A Schur complement for the quantum dimer model on a graph of twelve sites and 22 bonds

The bonds ⟨ij⟩ are 1–2, 1–3, 2–3, 2–4, 3–4, 3–5, 3–6, 4–6, 4–7, 5–6, 5–8, 5–9, 6–7, 6–9, 6–10, 7–10, 8–9, 9–10, 9–11, 10–11, 10–12, 11–12. The states are the coverings of all sites by disjoint bonds. Each way of re-pairing two dimers has amplitude −t, and adds v to the energy of the covering that allows it. Enclose the lowest eigenvalue E₀ for
  (a) t = 2; v = 3
  (b) t = 1; v = −2

Bounds, including intermediate ones, are rounded outwards (lower ones down, upper ones up). Percentages come from the rounded numbers as printed.

(a) No off-diagonal element is positive, so by Perron–Frobenius some ground state is nonnegative and has every symmetry. The amplitudes are ψ₁ on [1–2 3–4 5–6 7–10 8–9 11–12], ψ₂ on [1–2 3–4 5–8 6–7 9–10 11–12], ψ₃ on [1–2 3–4 5–8 6–7 9–11 10–12], ψ₄ on [1–2 3–4 5–8 6–9 7–10 11–12], ψ₅ on [1–2 3–5 4–6 7–10 8–9 11–12], ψ₆ on [1–2 3–5 4–7 6–10 8–9 11–12], ψ₇ on [1–2 3–6 4–7 5–8 9–10 11–12], ψ₈ on [1–2 3–6 4–7 5–8 9–11 10–12], ψ₉ on [1–3 2–4 5–6 7–10 8–9 11–12], ψ₁₀ on [1–3 2–4 5–8 6–7 9–10 11–12], ψ₁₁ on [1–3 2–4 5–8 6–7 9–11 10–12], ψ₁₂ on [1–3 2–4 5–8 6–9 7–10 11–12]. On the amplitudes, H acts as
  (Hψ)₁ = 9ψ₁ − 2ψ₄ − 2ψ₅ − 2ψ₉
  (Hψ)₂ = 12ψ₂ − 2ψ₃ − 2ψ₄ − 2ψ₇ − 2ψ₁₀
  (Hψ)₃ = −2ψ₂ + 9ψ₃ − 2ψ₈ − 2ψ₁₁
  (Hψ)₄ = −2ψ₁ − 2ψ₂ + 9ψ₄ − 2ψ₁₂
  (Hψ)₅ = −2ψ₁ + 6ψ₅ − 2ψ₆
  (Hψ)₆ = −2ψ₅ + 3ψ₆
  (Hψ)₇ = −2ψ₂ + 6ψ₇ − 2ψ₈
  (Hψ)₈ = −2ψ₃ − 2ψ₇ + 6ψ₈
  (Hψ)₉ = −2ψ₁ + 6ψ₉ − 2ψ₁₂
  (Hψ)₁₀ = −2ψ₂ + 9ψ₁₀ − 2ψ₁₁ − 2ψ₁₂
  (Hψ)₁₁ = −2ψ₃ − 2ψ₁₀ + 6ψ₁₁
  (Hψ)₁₂ = −2ψ₄ − 2ψ₉ − 2ψ₁₀ + 9ψ₁₂

Single out ψ₆, which has the lowest diagonal entry. Call its index a, and write Hₐₖ for the coefficient of ψₖ in (Hψ)ₐ. The block Q of the other amplitudes has no positive off-diagonal element. So for any positive vector u, it exceeds the diagonal matrix of the ratios dₖ = (Qu)ₖ/uₖ by a sum of squares. Eliminating those amplitudes then proves H ≥ E, if E is below every dₖ and Σₖ HₐₖHₖₐ/(dₖ − E) ≤ Hₐₐ − E. With u = (1, …, 1) the ratios are 3, 4, 3, 3, 4, 2, 2, 2, 3, 2, 3, and E = 1.43 passes:
  4/(4 − 1.43) ≤ 1.5565 ≤ 3 − 1.43 = 1.57.

With u = (4, 2, 2, 3, 7, 2, 2, 4, 2, 2, 3) the ratios are 2, 3, 3, 3, 34/7, 2, 2, 5/2, 2, 2, 3, and E = 1.72 passes:
  4/(34/7 − 1.72) ≤ 1.2751 ≤ 3 − 1.72 = 1.28.

For an upper bound, ψ = (5, 1, 1, 2, 13, 22, 1, 1, 3, 1, 1, 2) has Hψ = (9, 2, 3, 2, 24, 40, 2, 2, 4, 1, 2, 6) and ⟨H⟩ = (45 + 2 + 3 + 4 + 312 + 880 + 2 + 2 + 12 + 1 + 2 + 12)/(25 + 1 + 1 + 4 + 169 + 484 + 1 + 1 + 9 + 1 + 1 + 4) = 1277/701 ≤ 1.8217. Second-order perturbation theory, Hₐₐ − Σₖ HₐₖHₖₐ/(Hₖₖ − Hₐₐ), gives 3 − 4/3 ≈ 1.667, provably too low.

Hence 1.72 ≤ E₀ ≤ 1.8217, a gap of 8.6% of the trial energy's depth below the best unsymmetrized configuration (at 3). Numerically (uncertified) E₀ ≈ 1.8191, so the lower bound has 97% of the slack.

(b) Now
  (Hψ)₁ = −6ψ₁ − ψ₄ − ψ₅ − ψ₉
  (Hψ)₂ = −8ψ₂ − ψ₃ − ψ₄ − ψ₇ − ψ₁₀
  (Hψ)₃ = −ψ₂ − 6ψ₃ − ψ₈ − ψ₁₁
  (Hψ)₄ = −ψ₁ − ψ₂ − 6ψ₄ − ψ₁₂
  (Hψ)₅ = −ψ₁ − 4ψ₅ − ψ₆
  (Hψ)₆ = −ψ₅ − 2ψ₆
  (Hψ)₇ = −ψ₂ − 4ψ₇ − ψ₈
  (Hψ)₈ = −ψ₃ − ψ₇ − 4ψ₈
  (Hψ)₉ = −ψ₁ − 4ψ₉ − ψ₁₂
  (Hψ)₁₀ = −ψ₂ − 6ψ₁₀ − ψ₁₁ − ψ₁₂
  (Hψ)₁₁ = −ψ₃ − ψ₁₀ − 4ψ₁₁
  (Hψ)₁₂ = −ψ₄ − ψ₉ − ψ₁₀ − 6ψ₁₂

Single out ψ₂. With u = (1, …, 1) the ratios are −9, −8, −8, −6, −3, −5, −6, −6, −8, −6, −9, and E = −9.84 passes:
  1/(−8 + 9.84) + 1/(−8 + 9.84) + 1/(−5 + 9.84) + 1/(−8 + 9.84) ≤ 1.8371 ≤ −8 + 9.84 = 1.84.

With u = (2, 4, 4, 1, 1, 2, 2, 1, 4, 2, 3) the ratios are −9, −7, −29/4, −7, −3, −5, −7, −9, −29/4, −8, −9, and E = −9.51 passes:
  1/(−7 + 9.51) + 1/(−29/4 + 9.51) + 1/(−5 + 9.51) + 1/(−29/4 + 9.51) ≤ 1.5051 ≤ −8 + 9.51 = 1.51.

For an upper bound, ψ = (4, 26, 10, 11, 1, 0, 5, 3, 2, 11, 4, 7) has Hψ = (−38, −245, −93, −103, −8, −1, −49, −27, −19, −103, −37, −66) and ⟨H⟩ = (−152 − 6370 − 930 − 1133 − 8 − 245 − 81 − 38 − 1133 − 148 − 462)/(16 + 676 + 100 + 121 + 1 + 25 + 9 + 4 + 121 + 16 + 49) = −5350/569 ≤ −9.4024. Second-order perturbation theory gives −8 − 1/2 − 1/2 − 1/4 − 1/2 = −9.75, provably too low.

Hence −9.51 ≤ E₀ ≤ −9.4024, a gap of 7.7% of the trial energy's depth below the best unsymmetrized configuration (at −8). Numerically E₀ ≈ −9.4043, so the lower bound has 98% of the slack.